Bose–Bose mixture on the checkerboard lattice at filling 1/4 + 1/4

Each site of the infinite checkerboard lattice (a square lattice with both diagonals in every second square) holds any number of bosons a and b, with n = n_a + n_b. A site has 4 square bonds and 2 diagonal bonds.
H = −Σ_square K_ij − Σ_diagonal K_ij + Σ u_i, with K_ij = a_i†a_j + ½b_i†b_j + h.c. and u = 6n_a(n_a − 1) + 6n_b(n_b − 1) + 9n_a n_b.
Bound e, the lowest energy per site at mean density ⟨n_a⟩ = 1/4 and ⟨n_b⟩ = 1/4.

Bounds and percentage ranges are rounded outwards (lower ends down, upper ends up), and the tail's coefficients down. Gaps and other percentages come from the printed numbers.

Anderson's bound writes H as a sum of overlapping cluster Hamiltonians h, each at least its lowest level. A chemical potential handles the density: replacing u by v = u + 3n_a shifts e by 0.75. Each h conserves N = Σ n, so small N can be diagonalized (levels at or near the minimum are rounded down, to certified floors). For the tail of large N, h is bounded by a sum of one-site floors, since K_ij ≤ κ_i + κ_j with κ = n_a + ½n_b, and minimizing over the composition gives u ≥ (21/4)n² − 6n. Of the coefficients of n_a and n_b, the lower is used for n.
A square bond has h = −K₁₂ + (1/6)(v₁ + v₂). On |a, b⟩, |ab, 0⟩ (symmetrized) it is [1/2, −3/2; −3/2, 2]. For N = 0…2 the lowest levels, with their (N_a, N_b), are 0, −0.5001 (1, 0), −0.427 (1, 1). For whole n the floor is 0.875n² − 1.5n ≥ n − 1.625 on each end, so h ≥ N − 3.25, which is at least −0.25 from N = 3 on.
A diagonal bond has the same h as a square bond.
So e ≥ −0.75 + 2 × (−0.5001) − 0.5001 ≥ −2.251.

For the star of bonds around a site, let h be 0.54u + 1.72n_a + 0.34n_b at the centre, plus the mean of 0.31u + 1.09n_a + 0.25n_b − 2K over its 4 square neighbours, plus the mean of 0.15u + 0.54n_a + 0.12n_b − K over its 2 diagonal neighbours. For N = 0…7 the lowest levels, with their (N_a, N_b), are 0, −0.427 (0, 1), −0.644 (1, 1), −0.7373 (2, 1), −0.7382 (1, 3), −0.663 (1, 4), −0.495 (1, 5), −0.19 (1, 6), and none is below 0.287 from there to N = 12. For whole n the floor is 2.835n² − 4.52n ≥ 0.6n − 2.285 on the centre, 0.40687n² − 0.6925n ≥ 0.6n − 0.95752 on each of 4 tips and 0.39375n² − 0.68n ≥ 0.6n − 0.985 on each of 2 tips, so h ≥ 0.6N − 8.08508, which is at least −0.2851 from N = 13 on. The stars add up to H with u replaced by u + 3.35n_a + 0.71n_b, so e ≥ −1.015 − 0.7382 ≥ −1.754.

Trial states bound e from above. The best Gutzwiller product of one-site states that was found has probabilities P(0), P(1), … ≈ 0.532, 0.437, 0.031, <0.001, … with |⟨a⟩| = 0.47 and |⟨b⟩| = 0.45. From its unrounded amplitudes, on-site energy 0.329 and hopping −1.922 give e ≤ −1.593. Products of clusters of 2 sites, holding 1/4 of the square bonds, give −1.599. Those of 3 sites, holding 1/3 of the square bonds and 1/3 of the diagonal bonds, give −1.606.

In the table, a cluster's bonds first have equal weights within a class, each with its share of its ends. Then each u, n_a, n_b and bond gets its own weight. The chemical potential is optimized for every entry. Sectors up to the listed N (lower for a row's smaller clusters) are certified one by one, on symmetric states, which hold the lowest level by Perron–Frobenius. A star's rim is the bonds among its tips. A 4-clique is four mutually bonded sites. An asterisk means that the tail's floor is reached, so a higher N could do better. Gaps from the reweighted bounds to −1.606 are relative to T = 1.92, the size of the hopping energy in the cluster product.
clusters | sites | N ≤ | states in the largest sector | e ≥ (equal) | e ≥ (reweighted) | gap | seconds
bonds | 2, 2 | 18 | 50 | −2.251 | −2.251 | 34% | 1
pairs of adjacent bonds of one class | 3, 3 | 5 | 32 | −1.945 | −1.940 | 17% | 0.2
triangles | 3 | 5 | 32 | −1.929 | −1.929 | 17% | 0.1
4-rings + diagonal bonds | 4, 2 | 6 | 59 | −2.042 | −1.985 | 20% | 0.2
4-cliques | 4 | 6 | 59 | −1.907 | −1.907 | 16% | 0.09
stars | 7 | 12 | 33864 | −1.755 | −1.753 | 7.7% | 46
stars with their rims | 7 | 10 | 33911 | −1.777 | −1.754* | 7.7% | 30

For the stars, leaving the weights of n or of u unoptimized gives −1.753 or −1.754. With all weights free, also making equivalent sites agree on every P(n) up to n = 4 adds nothing visible. At the reweighted optimum (−1.753) the 7-site cluster has N = 3 and 4 with weights 0.50 and 0.50, and P(n) ≈ 0.526, 0.448, 0.026, <0.001, … on a site of degree 6, against 0.531, 0.439, 0.030, <0.001, … in the cluster product. Thus −1.753 ≤ e ≤ −1.606, and the Gutzwiller bound is too high by 0.67% to 8.4% of T.

With the hopping scaled by s, using reweighted 4-cliques:
s | e ≥ | Gutzwiller e ≤
1/4 | −0.415 | −0.314
1/2 | −0.885 | −0.694
3/4 | −1.387 | −1.126
5/4 | −2.438 | −2.084
3/2 | −2.977 | −2.590
2 | −4.069 | −3.632
As e is concave in s, the true hopping energy at s = 1 is at least (−4.069 + 1.606)/1 = −2.463 and at most (−1.606 + 0.415)/0.75 = −1.588.